Magnetization curves of an Ising model on the stuffed honeycomb lattice, with J₁, J₁′ and J₂′

The infinite stuffed honeycomb lattice consists of the integer points (x, y), of type A where x − y is divisible by 3 and B elsewhere, with metric R² = x² + xy + y². Each site has a spin σ = ±1, and H = Σ J σᵢσⱼ, counting each pair once, with couplings labelled by symmetry class.

class | R² | example | pairs per site
1 | 1 | (0,0) to (1,0), A–B | 2
1′ | 1 | (1,0) to (0,1), B–B | 1
2′ | 3 | (0,0) to (1,1), A–A | 1

Bound the least energy per site E₀ at each magnetization M from 0 to 1, for (J₁, J₁′, J₂′) = (5, 1, 2), (10, 10, 3), (2, 2, 1), (8, 5, −3) and (−4, 4, 3).

With spatial averages M = ⟨σ⟩ and C = ⟨σᵢσⱼ⟩, the energy per site is E = 2J₁C₁ + J₁′C₁′ + J₂′C₂′. An inequality that holds in every state of a small cluster can be averaged over all the cluster's symmetry images. That makes it a linear constraint on these moments in any configuration, periodic or not. Below, a, b, c, … are the values on a cluster's sites, in order, and brackets give the classes of their pairs. Coexisting domains of two structures attain the chord between their points (M, E). Kanamori's method proves a chord to be E₀ by writing E minus the chord as a sum of nonnegative terms. Overall M = (M_A + 2M_B)/3.

For (5, 1, 2), E = 10C₁ + C₁′ + 2C₂′. A search of periodic cells suggests these structures, with moments (M_A, M_B, C₁, C₁′, C₂′):
I: σ = +1 on type A and σ = −1 on type B; (1, −1, −1, 1, 1); M = −1/3, E = −7
II: σ = −1 on type A and σ = +1 on type B; (−1, 1, −1, 1, 1); M = 1/3, E = −7
III: σ = −1 only at (0,0), (2,2), with periods (3,0), (0,3) (9-site √3×√3 cell); (−1/3, 1, −1/3, 1, −1/3); M = 5/9, E = −3
IV: σ = −1 only at (0,0), with periods (3,0), (0,3) (9-site √3×√3 cell); (1/3, 1, 1/3, 1, −1/3); M = 7/9, E = 11/3
V: σ = +1 everywhere; (1, 1, 1, 1, 1); M = 1, E = 13

On the triangle a (0,0), b (1,0), c (1,1) [types ABA; ab, bc in class 1; ac in 2′], ⟨(a+b+c)²⟩ = 3 + 4C₁ + 2C₂′ ≥ 1, as the sum is odd, so L₁ = 1 + 2C₁ + C₂′ ≥ 0.
On the equilateral triangle a (0,0), b (1,0), c (0,1) [types ABB; ab, ac in 1; bc in 1′], (a+b+c)² ≥ 1 gives L₂ = 1 + 2C₁ + C₁′ ≥ 0.
Chord I–II is exact, as E + 7 = 2L₁ + L₂ + 4(1 + C₁) ≥ 0.
On (0,0), (1,0) [types AB; in class 1], L₃ = ⟨(1−a)(1−b)⟩ = 1 − M_A − M_B + C₁ ≥ 0.
On (1,0), (0,1) [types BB; in class 1′], L₄ = ⟨(1−a)(1−b)⟩ = 1 − 2M_B + C₁′ ≥ 0.
Chord II–III is exact, as E − (18M − 13) = 2L₁ + 6L₃ + L₄ + 4(1 − M_B) ≥ 0.
On (2,−1), (0,0), (1,1) [types AAA; all pairs in class 2′], (a+b+c)² ≥ 1 gives L₅ = 1 + 3C₂′ ≥ 0.
Chord III–IV is exact, as E − (30M − 59/3) = 10L₃ + L₄ + (2/3)L₅ + 8(1 − M_B) ≥ 0.
On (0,0), (1,1) [types AA; in class 2′], L₆ = ⟨(1−a)(1−b)⟩ = 1 − 2M_A + C₂′ ≥ 0.
Chord IV–V is exact, as E − (42M − 29) = 10L₃ + L₄ + 2L₆ + 16(1 − M_B) ≥ 0.

So in a field, with energy E − hM, M = 1/3 for 0 < h < 18, M = 5/9 for 18 < h < 30, M = 7/9 for 30 < h < 42 and M = 1 for h > 42. A linear program at fixed M also bounds E₀, starting from the range that the one-site moments leave each term alone (Fréchet's inequalities). At the M of II, III and IV these already give E₀ ≥ −7, −3 and 11/3, which they attain. The L add nothing there.

For (10, 10, 3), E = 20C₁ + 10C₁′ + 3C₂′. The candidates are:
VI: σ = +1 only at (0,0), (2,0), (0,1), (1,2), with periods (3,0), (0,3) (9-site √3×√3 cell); (−1/3, 0, 0, −1, −1/3); M = −1/9, E = −11
VII: σ = −1 only at (0,0), (1,0), (2,1), (0,2), with periods (3,0), (0,3) (9-site √3×√3 cell); (1/3, 0, 0, −1, −1/3); M = 1/9, E = −11
II: M = 1/3, E = −7
III: M = 5/9, E = 7/3
IV: M = 7/9, E = 47/3
V: M = 1, E = 33

Chord VI–VII is exact, as E + 11 = 10L₂ + L₅ ≥ 0.
On the rhombus a (0,0), b (1,0), c (0,1), d (1,1) [types ABBA; ab, ac, bd, cd in 1; bc in 1′; ad in 2′], ⟨(a+b+c+d−1)²⟩ = 5 − 4M_A − 4M_B + 8C₁ + 2C₁′ + 2C₂′ ≥ 1, so L₇ = 2 − 2M_A − 2M_B + 4C₁ + C₁′ + C₂′ ≥ 0.
Chord VII–II is exact, as E − (18M − 13) = 4L₂ + 3L₄ + 3L₇ ≥ 0.
Chord II–III is exact, as E − (42M − 21) = 8L₃ + 7L₄ + 3L₇ ≥ 0.
Chord III–IV is exact, as E − (60M − 31) = 20L₃ + 10L₄ + L₅ ≥ 0.
Chord IV–V is exact, as E − (78M − 45) = 20L₃ + 10L₄ + 3L₆ + 12(1 − M_B) ≥ 0.
So M = 1/9 for 0 < h < 18, M = 1/3 for 18 < h < 42, M = 5/9 for 42 < h < 60, M = 7/9 for 60 < h < 78 and M = 1 for h > 78. At M = 1/9 the linear program's bound, with Fréchet's inequalities always kept, drops from −11 to −41/3 without L₂. No other single L matters there.

For (2, 2, 1), E = 4C₁ + 2C₁′ + C₂′. The candidates are:
VI: M = −1/9, E = −7/3
VII: M = 1/9, E = −7/3
III: M = 5/9, E = 1/3
IV: M = 7/9, E = 3
V: M = 1, E = 7

Chord VI–VII is exact, as E + 7/3 = 2L₂ + (1/3)L₅ ≥ 0.
Chord VII–III is exact, as E − (6M − 3) = L₄ + L₇ ≥ 0.
Chord III–IV is exact, as E − (12M − 19/3) = 4L₃ + 2L₄ + (1/3)L₅ ≥ 0.
Chord IV–V is exact, as E − (18M − 11) = 4L₃ + 2L₄ + L₆ + 4(1 − M_B) ≥ 0.
So M = 1/9 for 0 < h < 6, M = 5/9 for 6 < h < 12, M = 7/9 for 12 < h < 18 and M = 1 for h > 18.

For (8, 5, −3), E = 16C₁ + 5C₁′ − 3C₂′. The candidates are:
I: M = −1/3, E = −14
II: M = 1/3, E = −14
V: M = 1, E = 18

Chord I–II is exact, as E + 14 = 5L₂ + 6(1 + C₁) + 3(1 − C₂′) ≥ 0.
Chord II–V is exact, as E − (48M − 30) = 16L₃ + 5L₄ + 6(1 − M_B) + 3(1 − C₂′) ≥ 0.
So M = 1/3 for 0 < h < 48 and M = 1 for h > 48.

For (−4, 4, 3), E = −8C₁ + 4C₁′ + 3C₂′. The candidates are:
VI: M = −1/9, E = −5
VII: M = 1/9, E = −5
V: M = 1, E = −1

On the sites of L₂, (b+c−a)² ≥ 1 gives L₈ = 1 − 2C₁ + C₁′ ≥ 0.
Chord VI–VII is exact, as E + 5 = L₅ + 4L₈ ≥ 0.
On a (2,−1), b (0,0), c (1,0), d (2,0), e (3,0), f (0,1), g (1,1), k (2,1), l (−1,2), m (0,2), o (1,2), p (2,2), r (0,3) [types AABBABABABBAA], add these lines, whose means follow the arrows:
  −(a + b + e + l + p + r) → −6M_A
  −(c + d + f + k + m + o) → −6M_B
  −(ac + ad + bc + bf + cg + de + dg + ek + fg + fl + gk + gm + go + kp + lm + mr + op + or) → −18C₁
  cd + cf + dk + fm + ko + mo → 6C₁′
  ab + ae + ag + bg + bl + eg + ep + gl + gp + gr + lr + pr → 12C₂′
Over 2¹³ states the least sum is −12, so L₉ = 2 − M_A − M_B − 3C₁ + C₁′ + 2C₂′ ≥ 0.
Chord VII–V is exact, as E − ((9/2)M − 11/2) = (3/4)L₄ + (7/4)L₈ + (3/2)L₉ ≥ 0.
So M = 1/9 for 0 < h < 9/2 and M = 1 for h > 9/2. At M = 1/9 the linear program's bound drops from −5 to −73/9 without L₈. No other single L matters there.

The searches whose results were kept took 0.4 s.